Carrying a lower bound's operators from one molecule to another: 8 electrons in 7 orbitals of hydroxyacetone with its C2–C4 bond stretched to 1.75 Å

Hydroxyacetone (C₃H₆O₂, SMILES CC(=O)CO, with its heavy atoms numbered from the left), with its C2–C4 bond stretched from 1.52 to 1.75 Å. Bond lengths in Å: C1–C2 1.50; C2–O3 1.21. We keep 8 electrons in 7 localized RHF/6-31G orbitals, and freeze the other 32. Filled in the mean field: 1 = σ(C1–C2), 2 = π(C2–O3), 3 = p(O3), 4 = σ(C2–C4). Empty: 5 = σ*(C2–C4), 6 = π*(C2–O3), 7 = σ*(C1–C2).

Let a_p and b_p remove an up and a down electron from orbital p, and E_pq = a_p†a_q + b_p†b_q. Then H = Σ h_pq E_pq + ½ Σ (pq|rs) (E_pq E_rs − δ_qr E_ps) is defined by these rounded integrals, with h_pq = h_qp and (pq|rs) = (qp|rs) = (rs|pq). Any others are set to zero. That can drop small repulsion integrals. With that and the rounding, this H is only a model of the active space. Energies are in millihartree.
h11 = −3566, h22 = −3610, h33 = −3582, h44 = −3313, h55 = −2646, h66 = −3304, h77 = −2575, h12 = 2, h13 = 126, h14 = −126, h15 = 20, h16 = 1, h17 = 430, h23 = 1, h24 = −1, h26 = 75, h27 = −1, h34 = −177, h35 = 88, h37 = 54, h45 = −481, h47 = −27, h57 = −87, h67 = 2
(11|11) = 704, (11|22) = 350, (11|33) = 300, (11|44) = 387, (11|55) = 385, (11|66) = 452, (11|77) = 635, (22|22) = 582, (22|33) = 580, (22|44) = 337, (22|55) = 346, (22|66) = 519, (22|77) = 354, (33|33) = 737, (33|44) = 296, (33|55) = 318, (33|66) = 478, (33|77) = 314, (44|44) = 628, (44|55) = 577, (44|66) = 423, (44|77) = 383, (55|55) = 576, (55|66) = 424, (55|77) = 384, (66|66) = 562, (66|77) = 448, (77|77) = 623
(12|12) = 12, (14|14) = 16, (15|15) = 19, (16|16) = 31, (17|17) = 151, (23|23) = 27, (26|26) = 157, (35|35) = 28, (36|36) = 13, (37|37) = 17, (45|45) = 155, (46|46) = 28, (47|47) = 18, (56|56) = 23, (57|57) = 22, (67|67) = 26
(11|15) = −20, (11|17) = −25, (11|26) = 97, (11|34) = 14, (11|35) = 16, (11|37) = 37, (11|45) = 105, (11|47) = −34, (22|13) = −15, (22|17) = −72, (22|26) = −102, (22|34) = 21, (22|35) = −49, (22|37) = −35, (22|45) = 79, (22|47) = 12, (22|57) = 36, (33|13) = −16, (33|15) = −14, (33|17) = −51, (33|26) = −159, (33|34) = 20, (33|35) = −89, (33|37) = −66, (33|45) = 56, (33|47) = 18, (33|57) = 45, (44|14) = 21, (44|15) = 34, (44|17) = −88, (44|26) = 85, (44|35) = 46, (44|37) = 12, (44|45) = 21, (44|47) = 14, (55|14) = 14, (55|15) = 26, (55|17) = −92, (55|26) = 71, (55|35) = 41, (55|47) = 15, (66|13) = −12, (66|14) = 17, (66|17) = −106, (66|26) = 12, (66|34) = 21, (66|35) = −16, (66|45) = 115, (66|57) = 25, (77|15) = −19, (77|26) = 85, (77|34) = 15, (77|35) = 12, (77|37) = 35, (77|45) = 107, (77|47) = −26
(12|16) = 19, (12|67) = −16, (13|17) = 16, (14|15) = 14, (14|17) = −18, (14|26) = 12, (14|45) = 17, (15|57) = −14, (16|27) = −15, (16|46) = 18, (16|56) = 13, (16|67) = −27, (17|26) = −34, (17|45) = −43, (17|57) = −17, (23|36) = −17, (24|46) = 17, (24|56) = 14, (25|46) = 13, (25|56) = 12, (26|35) = 49, (26|37) = 38, (26|45) = 35, (27|67) = 13, (34|45) = 25, (35|37) = 18, (45|57) = 15, (46|56) = 24, (46|67) = −13, (47|57) = 15

E₀ is the lowest energy of this finite-basis H for 8 electrons with total spin 0. ⟨H⟩ is linear in the moments γ_pq = ⟨E_pq⟩ and Γ(pq|rs) = ⟨E_pq E_rs⟩ − δ_qr γ_ps, the spin-free one- and two-electron reduced density matrices (RDMs). As H is real, we can take the state to be real, with γ_pq = γ_qp and Γ(pq|rs) = Γ(rs|pq) = Γ(qp|sr). Minimizing ⟨H⟩ over all values of the moments that meet a chosen set of necessary conditions is a semidefinite program, and gives a lower bound (the variational 2-RDM method, or bootstrap).

Our operators are the excitations E_pq, the triplet excitations M_pq = √6 b_p†a_q, the singlet pairs S_pq = b_q a_p + b_p a_q, the triplet pairs T_pq = √6 a_q a_p, the hole pairs S† and T†, and c_p = √2 a_p and c†. The square roots only clear fractions. Averaging a state over all directions of its spin leaves γ and Γ unchanged, so we always do so, for trial states too. Then γ and Γ determine the averages of our operators' products. Normal ordering gives
⟨E_pq†E_rs⟩ = δ_pr γ_qs + Γ(qp|rs)
⟨M_pq†M_rs⟩ = 3δ_pr γ_qs − Γ(qp|rs) − 2Γ(qs|rp)
⟨S_pq†S_rs⟩ = Γ(pr|qs) + Γ(ps|qr)
⟨T_pq†T_rs⟩ = Γ(pr|qs) − Γ(ps|qr)
For holes, add 2δ_pq w_rs + 2δ_rs w_pq − δ_ps w_rq − δ_rq w_ps to each Γ(pq|rs), where w = δ − γ.

The N-representability conditions that we impose are:
- Sum rules, two for the number of electrons and one for the total spin: Σ γ_pp = 8, Σ_r Γ(pq|rr) = 7γ_pq and Σ_r Γ(pr|rq) = −2γ_pq.
- Box bounds: 0 ≤ γ_pp ≤ 2, 0 ≤ Γ(pp|qq) ≤ 4, and any other γ is within ±1 and Γ within ±2.
- ⟨A†A⟩ ≥ 0 for each single operator A above.
- The square O†O has ⟨O†O⟩ ≥ 0 for every real combination O of the operators in a chosen basis, so that their moment matrix ⟨A†B⟩ is positive semidefinite. It has a block for each type of operator, and the constant 1 counts as type E. Complete blocks give the P (S, T), Q (S†, T†) and G (E, M) conditions.

This H is small enough to diagonalize, so we do that first. To make a trial state, we take the main kets of the exact lowest state, and optimize and round their amplitudes. This trial state, which we don't normalize, gives an upper bound. In its kets, pq creates the singlet pair a_p†b_q† + a_q†b_p†, and pp creates a_p†b_p†.
ψ = 200|11 22 33 44⟩ − 35|11 33 44 66⟩ − 23|11 22 33 55⟩ − 15|22 33 44 77⟩ + 8|11 26 33 44⟩ − 6|11 26 35 44⟩ − 6|15 22 33 44⟩ + 5|11 24 33 56⟩ − 4|11 26 37 44⟩ + 4|11 33 55 66⟩ − 4|12 33 44 67⟩ + 4|17 22 33 44⟩ + 4|17 22 33 45⟩ − 3|11 22 33 66⟩ − 3|11 22 44 55⟩ + 3|11 35 44 66⟩ − 3|22 33 44 66⟩ + 3|33 44 66 77⟩ − 2|11 22 34 55⟩ + 2|11 37 44 66⟩ + 2|14 22 33 66⟩ + 2|22 33 55 77⟩ − |11 22 33 45⟩ − |11 22 44 57⟩ − |11 22 44 77⟩ − |11 26 33 55⟩ + |11 26 44 55⟩ − |14 22 33 55⟩ − |17 33 44 66⟩ − |17 33 45 66⟩
Its energy is U ≈ −16677.923, and its correlation energy, counted from its first ket, is 77. The orbitals hold 1.98, 1.93, 1.99, 1.97, 0.04, 0.07 and 0.02 electrons. By the gap we mean U minus the lower bound, and by a gain or loss a rise or fall of the lower bound. We also solve with complete blocks beforehand, and use that bound and E₀ to judge our progress and decide when to stop.

We start from 67 operators, and add 15 by a quick search that, after each solve, takes the candidate with the highest estimated gain per operator. That gives this basis:
Complete blocks: c, c†
Block E: 1, E11, E13, E14, E15, E17, E22, E26, E33, E35, E37, E43, E44, E45, E47, E54, E55, E57, E62, E66, E71, E77
Block M: M11, M15, M17, M22, M26, M33, M41, M44, M45, M47, M54, M55, M57, M62, M66, M71, M77
Block S: S11, S15, S17, S22, S26, S33, S44, S45, S47, S55, S66, S77
Block S†: S11†, S17†, S22†, S26†, S33†, S44†, S45†, S55†, S57†, S66†, S77†
Block T: T17, T26, T45
Block T†: T17†, T26†, T45†
The bound is then −16829.0.

At each step we look for single operators or small groups that would rule out the current minimizer, and shortlist them, mainly by cheap estimates that use ψ. We try each candidate by solving again, and keep the one that raises the bound most per operator. Those that we show or work through are picked afterwards: the winner, and a sample that favours large gains and violations. Choices are made before rounding, and ties or very near ties are broken arbitrarily. Gains, losses and computed bounds follow from the rounded gaps, so a very small gain or loss shows as zero. Moments, matrix entries, weights and other diagnostics are each rounded from unrounded values, so they can disagree in the last digits, or show as zero when small. Numbers are computed in floating point unless they are called proved. Proved bounds are rounded outwards, and the windows between them come from the printed numbers, as do percentages. By the minimizer we mean the optimal moments, taken near their analytic centre if they aren't unique.

The dual solution is a certificate: it writes ⟨H⟩ as the bound plus nonnegative terms, such as weighted squares. A term's slack is its value in ψ, so the slacks add up to the gap and show where the bound, or ψ, falls short. In a tight certificate, an operator's square can therefore have a large weight only if the operator nearly annihilates ψ. A certificate's split into squares isn't unique, so squares that we quote in different places can come from different splits.

Step 1. The gap is 151.1. We try 29 candidates, and show 10.
(a) The minimizer has Γ(16|46) = −2 (−0.02 in ψ; coefficient 36 in ⟨H⟩, counting every term with this moment), γ11 = 1.94, γ44 = 1.92, γ66 = 0.16, Γ(11|44) = 3.75, Γ(14|41) = −1.89 and Γ(66|66) = 0.11. For O = S14† + 0.6 S66†,
⟨O†O⟩ = [2 − γ11 − γ44 + Γ(11|44) + Γ(14|41)] + 0.36[4 − 4γ66 + 2Γ(66|66)] + 2.4Γ(16|46) = 0.00 + 1.29 − 4.80 = −3.51, against 1.3 in ψ.
Adding S14† would constrain Γ(16|46), whose box-bound term has slack 71. It gains 71.7.
(b) The minimizer has γ34 = 0.08 (0.00 in ψ; coefficient −354 in ⟨H⟩) and γ55 = 0.11 (0.04 in ψ). For A = T45† and B = T35†,
⟨A†A⟩ = 6 − 3γ44 − 3γ55 + Γ(44|55) − Γ(45|54) = 0.02
⟨A†B⟩ = −3γ34 + Γ(34|55) − Γ(35|54) = −0.26, ⟨B†B⟩ = 6 − 3γ33 − 3γ55 + Γ(33|55) − Γ(35|53) = 0.15
So O = A + 0.8B has ⟨O†O⟩ = −0.30, against 0.009 in ψ.
Adding T35† gains 6.2.
(c) The minimizer has Γ(16|61) = −0.11 and Γ(46|64) = −0.13. For O = E46 + 0.6 E61,
⟨O†O⟩ = [γ66 + Γ(46|64)] + 0.36[γ11 + Γ(16|61)] + 1.2Γ(16|46) = 0.03 + 0.66 − 2.40 = −1.71, against 0.67 in ψ.
Adding E46 and E61 would constrain Γ(16|46), whose box-bound term has slack 71. They gain 56.4, though neither helps alone.
Gains from other candidates: E16 and E64 → 58.1; M34 → 12.0; M46 and M61 → 58.7; S14 → 65.4; S15† → 2.9; S34† → 5.3; S35† → 9.8.
We keep S14†, which puts a singlet pair into σ(C1–C2) and σ(C2–C4). Since S14† puts an electron into the nearly full σ(C1–C2), it nearly annihilates ψ, and its square averages to only 0.0014 there. The new certificate has S14† in the square of S14† + 0.4 S11† + 0.3 S45† + 0.09 S66† + …, with weight 96, and its cross terms with S14† supply all of the coefficient 36 of Γ(16|46) in ⟨H⟩.

If a square averages to −v at the minimizer, forcing it up to zero should raise the bound by about kv²/2, where k is its stiffness. A new operator often gains more than that, since it allows other squares too. One extra solve gives the stiffness of every square: 1/k = gᵀ(∇²Φ)⁻¹g, where g is the gradient of that average with respect to the independent moments, and Φ = −μ Σ log det is the interior-point solver's barrier, summed over the blocks and scalar inequalities, at the central path's point with μ = gap/200. These estimates can be a poor guide, so we leave them out at steps where box bounds account for much of the gap, and out of a step's table, or its set of worked examples, if that has an estimate far above the gap.

Step 2. The gap is 79.4. We try 27 candidates, and show 9.
Slack in each block or other part of the certificate, leaving out any that rounds to zero: E 51, M 11, S 4, S† 9, T† 1, c† 3.
Terms with most slack, taking at most one from each block: the square of E44 + 0.86 E55 + 0.83 E11 − 4.3 + … with weight 128 has 20; the square of S14† + 0.98 S33† + 0.82 S44† + 0.79 S11† + … with weight 27 has 4.4; the square of M26 − 0.37 M66 + 0.28 M33 + 0.17 M41 + … with weight 63 has 4.2.
The off-diagonal moments that lower the minimizer's energy most, relative to ψ, are Γ(26|35) = −0.37 (−0.11 in ψ; coefficient 98 in ⟨H⟩), γ34 = 0.07 (0.00 in ψ; coefficient −354 in ⟨H⟩) and Γ(34|54) = −0.36 (0.00 in ψ; coefficient 50 in ⟨H⟩).
add | lowest eigenvector of the enlarged matrix | eigenvalue −v | eigenvector's square in ψ | k | kv²/2 | gain
E31 | 0.7 E17 + 0.7 E31 − 0.2 E11 + 0.1 E33 + … | −0.22 | 0.006 | 160 | 3.9 | 8.1
E34 | 0.7 E45 + 0.7 E34 − 0.2 E14 + 0.1 E44 + … | −0.32 | 0.008 | 6.0 | 0.3 | 14.2
M31 | 0.7 M17 − 0.7 M31 − 0.1 M41 + 0.1 M11 + … | −0.68 | 0.023 | 4.1 | 0.9 | 5.2
M34 | 0.7 M45 − 0.7 M34 + 0.1 M66 − 0.1 M44 + … | −1.0 | 0.02 | 3.4 | 1.7 | 10.4
M67 | 0.7 M67 − 0.7 M17 − 0.1 M47 − 0.1 M77 + … | −0.42 | 0.060 | 0.042 | <0.1 | 0.0
S14 | 0.6 S66 + 0.5 S45 − 0.4 S77 + 0.2 S14 + … | −0.046 | 0.042 | 620 | 0.7 | 1.2
S35† | 0.7 S44† + 0.7 S35† − 0.08 S33† + 0.08 S55† + … | −0.63 | 0.013 | 7.4 | 1.5 | 9.7
S37† | 0.7 S11† + 0.7 S37† + 0.07 S77† − 0.07 S33† + … | −0.44 | 0.009 | 22 | 2.1 | 4.3
T35† | 0.8 T45† + 0.6 T35† + … | −0.17 | 0.005 | 180 | 2.6 | 4.5
We keep E34, which moves an electron from σ(C2–C4) to p(O3). Since E34 puts an electron into the nearly full p(O3), it nearly annihilates ψ, and its square averages to only 0.0065 there. The new certificate has E34 in the square of E44 + 0.83 E55 + 0.53 E34 + 0.32 E45 − 1.79 + …, with weight 112, and its cross terms with E34 supply 39 of the coefficient 50 of Γ(34|54) in ⟨H⟩.

In tables, O combines the new operators, and perhaps some already in the basis, so that its square has a negative average at the minimizer.

Steps 3 to 15, showing only what we keep:
step | gap | add | O | ⟨O†O⟩ | in ψ | gain
3 | 65.2 | E53 | E26 + 0.3 E55 + 0.2 E53 + 0.2 E62 | −0.045 | 0.062 | 11.9
4 | 53.3 | E31 | E17 + E31 | −0.41 | 0.022 | 8.9
5 | 44.4 | E73 | E26 + 0.2 E62 + 0.14 E73 + 0.1 E53 − 0.04 E33 | −0.018 | 0.033 | 6.2
6 | 38.2 | E41 | E41 + 0.8 E26 | −0.16 | 0.080 | 6.1
7 | 32.1 | E51 | E47 + 0.8 E15 + 0.16 E22 − 0.12 E11 + 0.1 E51 | −0.0064 | 0.015 | 2.3
8 | 29.84 | M14 | M14 − 0.9 M66 + 0.5 M41 + 0.4 M26 | −0.15 | 0.10 | 1.46
9 | 28.38 | E75 | E35 + 0.7 E75 − 0.6 E26 − 0.4 E14 − 0.4 E17 | −0.019 | 0.024 | 1.12
10 | 27.26 | E74 | E15 + 0.7 E47 + 0.16 E22 − 0.13 E33 + 0.07 E74 + 0.04 E51 | −0.0068 | 0.0085 | 0.76
11 | 26.50 | S15† | S15† − 0.8 S22† | −0.36 | 0.095 | 0.52
12 | 25.98 | M75 | M26 + 0.6 M33 + 0.6 M75 − 0.2 M62 + 0.1 M71 | −0.043 | 0.074 | 0.47
13 | 25.51 | T35† | T45† + 0.9 T35† | −0.081 | 0.010 | 0.36
14 | 25.15 | T37† | T17† − 0.8 T37† | −0.036 | 0.018 | 0.34
15 | 24.81 | S47† | S47† + 0.8 S22† | −0.20 | 0.11 | 0.37

At steps 11, 13 and 14 we also tried adding many operators at once and pruning them, but got no better small group. With 15 operators added, the gap is 24.44. We stop here, after trying two more steps and undoing them, because they gain little per operator. The first one's best candidate, S14, would gain only 0.31. Adding many operators at once and pruning them gives no better small group. The gap misses our target of 20.14 by a factor of about 1.21, so we loosen our target for the next molecule by that factor. We try removing each operator in turn, and drop 17 that add little. We keep these, with a gap of 26.29:
Block E: all but E12, E16, E21, E23, E24, E25, E27, E32, E33, E36, E42, E46, E52, E56, E61, E63, E64, E65, E67, E72, E75 and E76
Block M: M11, M14, M15, M17, M22, M26, M33, M41, M45, M47, M54, M55, M57, M62, M66, M71, M75, M77
Block S: S11, S15, S17, S26, S44, S45, S47, S55, S66, S77
Block S†: S11†, S14†, S17†, S22†, S26†, S33†, S44†, S45†, S55†, S57†, S66†, S77†
Block T†: T17†, T26†, T35†, T45†
Block c: c2, c6, c7
Block c†: all but c5† and c7†

The sum-of-squares certificate for the conditions that we chose, rounded to rational numbers and verified in exact arithmetic, proves E₀ ≥ −16704.22. These are some of its main squares:
weight | operator | slack
428 | E11 + 0.91 E77 + 0.44 E26 − 3.19 + … | 3.0
287 | E17 − 0.24 E45 − 0.2 E44 + 0.56 + … | 1.4
245 | E44 + 0.93 E55 + 0.38 E26 − 2.31 + … | 1.7
55 | M26 + 0.3 M33 − 0.27 M66 − 0.17 M62 + … | 1.0
The sum E11 + E77 counts the electrons in σ(C1–C2) and σ*(C1–C2) together, and that number fluctuates much less than its parts: its variance is 0.0046 in ψ, against 0.029 for E11 alone.
The sum E44 + E55 counts the electrons in σ(C2–C4) and σ*(C2–C4) together, and that number fluctuates much less than its parts: its variance is 0.0078 in ψ, against 0.056 for E44 alone.
To see why M26 and M62 go together, note that M26|11 33 44 66⟩ = −M62|11 22 33 44⟩. These kets have amplitudes −35 and 200 in ψ, so they cancel in M26 − 0.17 M62. Its square averages to 0.010 in ψ, against 0.19 for M26 alone.

With the trial state, we have proved −16704.22 ≤ E₀ ≤ −16677.92, a window of 26.30, or 34% of ψ's correlation energy. Our earlier diagonalization gave E₀ ≈ −16679.85, so the lower bound is off by 24.37 and the upper by 1.93.

The next molecule: Cyclopropanone (C₃H₄O, SMILES O=C1CC1, with its heavy atoms numbered from the left), with its C3–C4 bond stretched from 1.54 to 1.70 Å. Bond lengths in Å: O–C2 1.19; C2–C4 1.47. We keep 8 electrons in 7 localized RHF/cc-pVDZ orbitals, and freeze the other 22. Filled in the mean field: 1 = σ(C2–C4), 2 = π(O–C2), 3 = pz(O), 4 = σ(C3–C4). Empty: 5 = σ*(C3–C4), 6 = π*(O–C2), 7 = σ*(C2–C4). We choose molecules whose active orbitals, when localized, have the same pattern of σ and π bonds, if any. We number each one's orbitals to match the last as well as we can, by their integrals and mean-field density, and carry each operator over by those numbers. H now has these integrals:
h11 = −3548, h22 = −3419, h33 = −3424, h44 = −2818, h55 = −2262, h66 = −3053, h77 = −2640, h13 = −97, h14 = −254, h15 = 110, h17 = −206, h26 = −113, h34 = −2, h35 = −24, h37 = 44, h45 = 145, h47 = 61, h57 = −26
(11|11) = 704, (11|22) = 343, (11|33) = 301, (11|44) = 413, (11|55) = 422, (11|66) = 440, (11|77) = 630, (22|22) = 595, (22|33) = 590, (22|44) = 231, (22|55) = 230, (22|66) = 532, (22|77) = 366, (33|33) = 746, (33|44) = 209, (33|55) = 210, (33|66) = 495, (33|77) = 333, (44|44) = 567, (44|55) = 541, (44|66) = 291, (44|77) = 409, (55|55) = 561, (55|66) = 290, (55|77) = 422, (66|66) = 573, (66|77) = 459, (77|77) = 620
(12|12) = 9, (13|13) = 6, (14|14) = 21, (15|15) = 17, (16|16) = 25, (17|17) = 149, (23|23) = 27, (26|26) = 153, (27|27) = 9, (36|36) = 13, (37|37) = 26, (45|45) = 147, (47|47) = 16, (57|57) = 18, (67|67) = 27
(11|13) = −12, (11|14) = 24, (11|15) = −37, (11|17) = 15, (11|26) = −91, (11|37) = 45, (11|45) = −80, (11|47) = −7, (11|57) = 19, (22|13) = 18, (22|14) = 9, (22|15) = −9, (22|17) = 78, (22|26) = 96, (22|37) = −43, (33|13) = 18, (33|15) = −6, (33|17) = 61, (33|26) = 152, (33|35) = 5, (33|37) = −82, (44|13) = −13, (44|14) = 33, (44|15) = −18, (44|17) = −46, (44|26) = −52, (44|37) = 27, (44|47) = −36, (44|57) = 20, (55|13) = −15, (55|14) = 26, (55|15) = −15, (55|17) = −61, (55|26) = −51, (55|37) = 29, (55|47) = −30, (55|57) = 18, (66|13) = 15, (66|14) = 20, (66|15) = −17, (66|17) = 107, (66|26) = −9, (66|37) = −14, (77|13) = −6, (77|14) = 22, (77|15) = −30, (77|17) = 22, (77|26) = −82, (77|37) = 38, (77|45) = −81, (77|47) = −6, (77|57) = 18
(12|16) = −14, (12|27) = 7, (12|67) = −14, (13|17) = 21, (13|45) = 9, (14|15) = −15, (14|17) = 10, (14|26) = −9, (14|45) = 8, (14|47) = −12, (14|57) = 14, (15|26) = 7, (15|45) = 5, (15|47) = 12, (15|57) = −15, (16|27) = −13, (16|67) = 24, (17|26) = −30, (17|37) = −6, (17|45) = 53, (17|47) = 5, (17|57) = −11, (23|36) = 16, (23|67) = −7, (26|37) = −47, (27|36) = −5, (27|67) = −13, (37|45) = −11, (45|57) = −16, (47|57) = −13

As before, we first diagonalize H, solve with complete blocks, and make a trial state:
ψ = 200|11 22 33 44⟩ − 31|11 33 44 66⟩ − 25|11 22 33 55⟩ − 15|22 33 44 77⟩ + 5|11 22 35 44⟩ − 5|11 26 33 44⟩ + 5|11 26 37 44⟩ + 4|11 33 55 66⟩ − 3|12 33 44 67⟩ − 3|14 22 33 55⟩ + 3|14 22 33 57⟩ − 3|17 22 33 45⟩ + 3|33 44 66 77⟩ + 2|11 22 33 57⟩ − 2|11 22 33 77⟩ + 2|11 22 37 44⟩ − 2|11 22 44 66⟩ − 2|11 22 44 77⟩ + 2|11 37 44 66⟩ − 2|13 22 44 77⟩ − 2|22 33 44 55⟩ − 2|22 33 44 66⟩ + 2|22 33 55 77⟩ + |11 22 37 45⟩ − |11 26 37 55⟩ − |14 22 33 77⟩ − |15 22 33 44⟩ − |15 26 33 44⟩ + |17 33 45 66⟩ + |22 33 44 57⟩
Its energy is U ≈ −15650.501, and its correlation energy, counted from its first ket, is 67. The orbitals hold 1.98, 1.95, 2.00, 1.97, 0.04, 0.05 and 0.02 electrons, each rounded separately.

With the same 80 operators, the bound is −15760.5 and the gap is 110.0. This is what removing some of them would lose, for the last H and for this one:
operator | loss before | loss now
E15 | 7.3 | 23.3
E47 | 6.1 | 0.7
E55 | 1793 | 1526
E71 | 13.9 | 13.7
M66 | 8.5 | 1.5
S15 | 51.6 | 0.0
S77 | 40.0 | 43.1
S17† | 0.49 | 28.2
S22† | 78.3 | 117.5
c2 | 1.71 | 0.0

Step 1. The gap is 110.0. We try 30 candidates, and show 5.
Slack by part: box bounds 96, E 7, M 4, S 1, S† 2.
(a) The minimizer has Γ(23|67) = 2 (0.00 in ψ; coefficient −14 in ⟨H⟩) and Γ(27|63) = 2 (0.00 in ψ; coefficient −10 in ⟨H⟩). For A = S26† and B = S37†,
⟨A†A⟩ = 2 − γ22 − γ66 + Γ(22|66) + Γ(26|62) = 0.01
⟨A†B⟩ = Γ(23|67) + Γ(27|63) = 4, ⟨B†B⟩ = 2 − γ33 − γ77 + Γ(33|77) + Γ(37|73) = 0.02
So O = A − B has ⟨O†O⟩ = −8.0, against 0.01 in ψ.
Adding S37† would constrain Γ(23|67) and Γ(27|63), whose box-bound terms have slack 28 + 20 = 48. It gains 40.0.
(b) The minimizer has Γ(23|76) = 2 (0.01 in ψ; coefficient −14 in ⟨H⟩), γ66 = 0.07, γ77 = 0.03, Γ(22|66) = 0.01, Γ(26|62) = 0.00, Γ(26|73) = −0.03, Γ(33|77) = 0.04 and Γ(37|73) = −0.01. For O = M26 + M37,
⟨O†O⟩ = [3γ66 − 2Γ(22|66) − Γ(26|62)] + [3γ77 − 2Γ(33|77) − Γ(37|73)] − 2[2Γ(23|76) + Γ(26|73)] = 0.19 + 0.02 − 7.94 = −7.73, against 0.15 in ψ.
Adding M37 would constrain Γ(23|76) and Γ(27|36), whose box-bound terms have slack 28 + 20 = 48. It gains 47.0.
(c) The minimizer has Γ(23|67) = 2 (0.00 in ψ; coefficient −14 in ⟨H⟩), γ22 = 1.94, Γ(23|32) = −1.92, Γ(67|67) = 0.00 and Γ(67|76) = −0.01. For O = E32 − 0.7 E67 − 0.7 E76,
⟨O†O⟩ = [γ22 + Γ(23|32)] + 0.49[γ77 + Γ(67|76)] + 0.49[γ66 + Γ(67|76)] − 1.4Γ(23|67) − 1.4Γ(23|76) + 0.98Γ(67|67) = 0.02 + 0.01 + 0.03 − 2.80 − 2.80 + 0.00 = −5.54, against 0.03 in ψ.
Adding E32, E67 and E76 would constrain Γ(23|67) and Γ(23|76), whose box-bound terms have slack 28 + 28 = 56. They gain 55.6, though none of them helps alone.
Gains from other candidates: M32 and M67 → 29.8; S37 → 39.8.
We keep M37, which moves an electron from σ*(C2–C4) to pz(O) and flips its spin. Note that M37|13 22 44 77⟩ = M71|11 22 33 44⟩. These kets have amplitudes −2 and 200 in ψ, so they cancel in M37 + 0.01 M71. Its square averages to 0.00059 in ψ, against 0.0011 for M37 alone. The new certificate has M37 in the square of M37 − 0.16 M77 − 0.11 M15 + 0.09 M26 + …, with weight 39, and its cross terms with M37 supply all of the coefficient −14 of Γ(23|76) in ⟨H⟩.

Step 2. The gap is 63.0. We try 31 candidates, and show 6.
(a) The minimizer has Γ(23|67) = 2 (0.00 in ψ; coefficient −14 in ⟨H⟩), γ33 = 1.99, γ66 = 0.07, Γ(23|32) = −1.92 and Γ(67|76) = −0.01. For O = E23 − E76,
⟨O†O⟩ = [γ33 + Γ(23|32)] + [γ66 + Γ(67|76)] − 2Γ(23|67) = 0.07 + 0.06 − 4.00 = −3.87, against 0.10 in ψ.
Adding E23 and E76 would constrain Γ(23|67), whose box-bound term has slack 28. They gain 27.1, though neither helps alone.
(b) The minimizer has Γ(23|67) = 2 (0.00 in ψ; coefficient −14 in ⟨H⟩) and Γ(27|63) = 2 (0.00 in ψ; coefficient −10 in ⟨H⟩). For A = S26† and B = S37†,
⟨A†A⟩ = 2 − γ22 − γ66 + Γ(22|66) + Γ(26|62) = 0.01
⟨A†B⟩ = Γ(23|67) + Γ(27|63) = 4, ⟨B†B⟩ = 2 − γ33 − γ77 + Γ(33|77) + Γ(37|73) = 0.01
So O = A − B has ⟨O†O⟩ = −8.0, against 0.01 in ψ.
Adding S37† would constrain Γ(23|67) and Γ(27|63), whose box-bound terms have slack 28 + 20 = 48. It gains 40.4.
Gains from other candidates: E27 and E36 → 20.0; E32 and E67 → 27.8; M27 and M36 → 42.0; S37 → 39.9.
We keep S37†, which puts a singlet pair into pz(O) and σ*(C2–C4).

Steps 3 to 7, showing only what we keep:
step | gap | add | O | ⟨O†O⟩ | in ψ | gain
3 | 22.55 | T37† | T26† − T37† | −8.0 | 0.01 | 8.27
4 | 14.28 | S22 | S77 + 0.9 S66 + 0.2 S22 + 0.1 S11 | −0.089 | 0.019 | 0.87
5 | 13.41 | S23†, S67† | S23† − 0.1 S67† | −0.032 | 0.011 | 1.50
6 | 11.91 | E75 | E14 − E57 − 0.8 E41 + 0.8 E75 | −0.012 | 0.022 | 0.37
7 | 11.54 | M53 | M55 − 0.9 M77 − 0.7 M33 + 0.6 M66 + 0.4 M57 − 0.1 M53 | −0.021 | 0.058 | 0.33

With 8 operators added, the gap is 11.21. We stop here, because the gap meets our loosened target of 11.50, though it misses the original one of 9.48. Complete blocks would leave 5.87. We try removing each operator in turn, and drop 18 that add little. We keep these, with a gap of 12.10:
Block E: all but E12, E16, E21, E23, E24, E25, E27, E32, E33, E34, E36, E42, E43, E46, E52, E56, E61, E63, E64, E65, E67, E72 and E76
Block M: M11, M14, M17, M22, M26, M33, M37, M41, M45, M53, M54, M55, M57, M62, M66, M71, M75, M77
Block S: S11, S17, S22, S26, S44, S55, S66, S77
Block S†: S11†, S14†, S17†, S22†, S23†, S26†, S33†, S37†, S44†, S55†, S66†, S67†, S77†
Block T†: T17†, T26†, T37†, T45†

The sum-of-squares certificate for the conditions that we chose, rounded to rational numbers and verified in exact arithmetic, proves E₀ ≥ −15662.60. These are some of its main squares:
weight | operator | slack
380 | E44 + 0.98 E55 + 0.59 E11 − 3.49 + … | 0.7
350 | E17 + 0.21 E11 + 0.19 E77 − 0.57 + … | 0.8
293 | E45 − 0.29 E11 − 0.29 E77 + 0.62 + … | 0.4
189 | E77 + 0.95 E11 − 0.43 E26 − 1.9 + … | 0.9
The sum E44 + E55 counts the electrons in σ(C3–C4) and σ*(C3–C4) together, and that number fluctuates much less than its parts: its variance is 0.0028 in ψ, against 0.065 for E44 alone.

With the trial state, we have proved −15662.60 ≤ E₀ ≤ −15650.50, a window of 12.10, or 18% of ψ's correlation energy. Our earlier diagonalization gave E₀ ≈ −15651.49, so the lower bound is off by 11.11 and the upper by 0.99.

Here is a summary, with the gap that each H has if we give it the final basis, or complete blocks:
molecule | gap at first | added | dropped | kept | gap then | with the final basis | with complete blocks
1 | 151.1 | 15 | 17 | 80 | 26.29 | 757 | 12.75
2 | 110.0 | 8 | 18 | 70 | 12.10 | 12.10 | 5.87